Relaxation rate of a facilitated spin chain with a softened constraint

In equilibrium the sites of an infinite chain independently hold 0 or 1, with probabilities 1/2 and 1/2. Site i is redrawn at rate 1 if at least one of the sets {i − 1}, {i + 1} and {i + 2} holds only 1's, and at rate 1/20 otherwise. Bound the generator's gap Δ.

All bounds are rounded outwards (lower ones down, upper ones up). The percentage width comes from the printed bounds, as does the percentage after “at least”, which is rounded down.

Minus the generator is H = Σhᵢ, where hᵢ = g(1 − average over site i), and the rate g depends on the context, which is written with a dot for that site. Comparison with independent sites gives Δ ≥ 1/20.

On 2 free sites (in parentheses) between fixed ones, the nonzero blocks of H are
0(00,01,10,11)00: [[2,−1,−1,0], [−1,21,0,−20], [−1,0,21,−20], [0,−20,−20,40]]/40, characteristic polynomial x(40x − 21)(40x² − 63x + 4), eigenvalues 0, (63 − √3329)/80, 21/40, (63 + √3329)/80
0(00,01,10,11)01 (and 1 more with this spectrum): [[21,−20,−1,0], [−20,40,0,−20], [−1,0,21,−20], [0,−20,−20,40]]/40, characteristic polynomial x(x − 1)(40x² − 82x + 23), eigenvalues 0, (41 − √761)/40, 1, (41 + √761)/40
0(00,01,10,11)10 (and 4 more with this spectrum): [[2,−1,−1,0], [−1,2,0,−1], [−1,0,2,−1], [0,−1,−1,2]]/2, eigenvalues 0, 1 (×2), 2

On 3 free sites, the slowest blocks of H are
0(000,001,010,011,100,101,110,111)00: [[3,−1,−1,0,−1,0,0,0], [−1,41,0,−20,0,−20,0,0], [−1,0,41,−20,0,0,−20,0], [0,−20,−20,60,0,0,0,−20], [−1,0,0,0,22,−1,−20,0], [0,−20,0,0,−1,41,0,−20], [0,0,−20,0,−20,0,60,−20], [0,0,0,−20,0,−20,−20,60]]/40, eigenvalues 0, 0.0845, 0.354, 0.709, 1.13, …
1(000,001,010,011,100,101,110,111)00: [[22,−1,−1,0,−20,0,0,0], [−1,41,0,−20,0,−20,0,0], [−1,0,41,−20,0,0,−20,0], [0,−20,−20,60,0,0,0,−20], [−20,0,0,0,41,−1,−20,0], [0,−20,0,0,−1,41,0,−20], [0,0,−20,0,−20,0,60,−20], [0,0,0,−20,0,−20,−20,60]]/40, eigenvalues 0, 0.229, 0.615, 1, 1.30, …

A short certificate, checked exactly, is M = 0.07{h₁,h₂} + 0.5{h₂,h₃} + 0.43{h₃,h₄} + 0.42{h₁,h₃} + 0.58{h₂,h₄} + {h₁,h₄} + ΣᵢΣ_P aᵢ(P) g(P) Pᵢ ≥ 0, where h = Σg(P) P, with one projector P for each context:
context | g | a₁, a₂, a₃, a₄ | g − Σa
0·00 | 1/20 | −0.05, −0.1, 0.1, −0.05 | 0.15
0·01 | 1 | 0.4, 0.28, 0, 0.17 | 0.15
0·10 | 1 | 0, 0.25, 0.45, 0.15 | 0.15
0·11 | 1 | −0.1, 0.4, 0.4, 0.15 | 0.15
1·00 | 1 | 0, 0.2, 0.4, 0.25 | 0.15
1·01 | 1 | 0, −0.2, 0.6, 0.45 | 0.15
1·10 | 1 | −0.1, 0.6, 0.4, −0.05 | 0.15
1·11 | 1 | 0.2, 0.2, 0.2, 0.25 | 0.15
The anticommutators have total weight 1 at each distance up to 3, as in H², and farther terms commute and have products ≥ 0. So the translates of M add up to at most H² − 0.15H, and Δ ≥ 0.15.

Upper bounds. A test function Σₓe^(ikx)uₓ gives Δ ≤ f/S, its Dirichlet form over its variance, per site. Below, [w] is 1 where the string w occurs and 0 elsewhere. For u = [000000] at k = 0, f sums probability × rate × |change|² over one direction of each move that contributes: 00000(1→0)00000 1/2048 × 1/40 × 36; 00000(1→0)00001 1/2048 × 1/40 × 25; 00000(1→0)0001 1/1024 × 1/40 × 16; 00000(1→0)001 1/512 × 1/40 × 9; 00000(1→0)01 1/256 × 1/2 × 4; 00000(1→0)1 1/128 × 1/2 × 1; 10000(1→0)00000 1/2048 × 1/40 × 25; 10000(1→0)00001 1/2048 × 1/40 × 16; 10000(1→0)0001 1/1024 × 1/40 × 9; 10000(1→0)001 1/512 × 1/40 × 4; 10000(1→0)01 1/256 × 1/2 × 1; 1000(1→0)00000 1/1024 × 1/40 × 16; 1000(1→0)00001 1/1024 × 1/40 × 9; 1000(1→0)0001 1/512 × 1/40 × 4; 1000(1→0)001 1/256 × 1/40 × 1; 100(1→0)00000 1/512 × 1/40 × 9; 100(1→0)00001 1/512 × 1/40 × 4; 100(1→0)0001 1/256 × 1/40 × 1; 10(1→0)00000 1/256 × 1/40 × 4; 10(1→0)00001 1/256 × 1/40 × 1; 1(1→0)00000 1/128 × 1/2 × 1. S is the Fourier sum of the covariances at all distances. The best few distinct bounds from each length of string, with k the best multiple of π/2 or π/3 for each u:
u | mean | covariance at distance 0, 1, … | k | S | f | Δ ≤
[0] | 1/2 | 1/4 | 0 | 1/4 | 141/640 | 141/160
[00] | 1/4 | 3/16, 1/16 | 0 | 5/16 | 41/160 | 41/50
[01] | 1/4 | 3/16, −1/16 | π | 5/16 | 221/640 | 221/200
[000] | 1/8 | 7/64, 3/64, 1/64 | 0 | 15/64 | 193/1280 | 193/300
[100] | 1/8 | 7/64, −1/64, −1/64 | π/2 | 9/64 | 37/256 | 37/36
[0000] | 1/16 | 15/256, 7/256, 3/256, 1/256 | 0 | 37/256 | 51/640 | 102/185
[00000] | 1/32 | 31/1024, 15/1024, 7/1024, 3/1024, … | 0 | 83/1024 | 431/10240 | 431/830
[000000] | 1/64 | 63/4096, 31/4096, 15/4096, 7/4096, … | 0 | 177/4096 | 909/40960 | 303/590
Optimizing u on 2, 3, 7, 9 sites (2, 4, 64, 256 parameters, 0.5 s) gives Δ ≤ 0.804, 0.634, 0.412, 0.394 at k = 0.

Lower bounds. Let εₘ be the least nonzero level of m consecutive terms with the worst fixed boundary. Terms more than 2 apart commute, so their products are ≥ 0, and ‖h‖ ≤ 1. Squaring the block and adding its translates, as Knabe did, then gives Δ ≥ (mεₘ − 2²)/(m − 2), which no length below makes positive. More flexibly, a semidefinite program makes Σᵢⱼhᵢhⱼ/(m − |i − j|) − γΣhᵢ/m + Y⊗1 − 1⊗Y ≥ 0 on the block, where Y acts on the excited states of m − 1 terms, within each class of strings that they connect. Over all translates Y cancels and only distant products are missing, so H² ≥ γH and Δ ≥ γ.
m | largest matrix | εₘ ≥ | that boundary | unknowns in Y | γ | seconds
3 | 8 | 0.0844 | 0…00 | 48 | 0.101 | 0.05
4 | 16 | 0.1033 | 0…00 | 224 | 0.165 | 0.08
5 | 32 | 0.1221 | 0…00 | 960 | 0.214 | 0.5
6 | 64 | 0.1392 | 0…00 | 3968 | 0.260 | 15
7 | 128 | 0.1520 | 0…00 | – | not run | 0.06
8 | 256 | 0.1582 | 0…00 | – | not run | 0.3

What mattered at m = 5. Each version of that inequality is limited by a worst block state (uncertified), whose products at distance 0, 1, … add up to about the best γ, in units of its energy. With Y = 0 it has 1, 7, 21, 36, 35% of its energy on successive terms, whereas Y forces equal shares.
version | % of its energy in the leading contexts | products by distance | γ
Y = 0 | 1·00: 55, 0·00: 38, 1·10: 5, 0·10: 2, the rest: <1 | 0.6380, −0.6169, 0.0557, 0.0113, 0.0030 | 0.0911
no products beyond distance 2 | 0·00: 92, 0·01: 4, 1·00: 2, 0·10: 1, the rest: 1 | 0.129, 0.007, −0.019 | 0.117
full | 0·00: 92, 0·01: 4, 1·00: 2, 0·10: 1, the rest: 1 | 0.123, 0.010, −0.013, 0.048, 0.047 | 0.214

So 0.260 ≤ Δ ≤ 0.394, a width of 34% of the upper bound. The level ε₈ ≤ 0.1583, with 1, 2, 4, 8, 14, 21, 26, 24% of its energy on successive terms, lies at least 39% below Δ: the ends put it inside the bulk gap.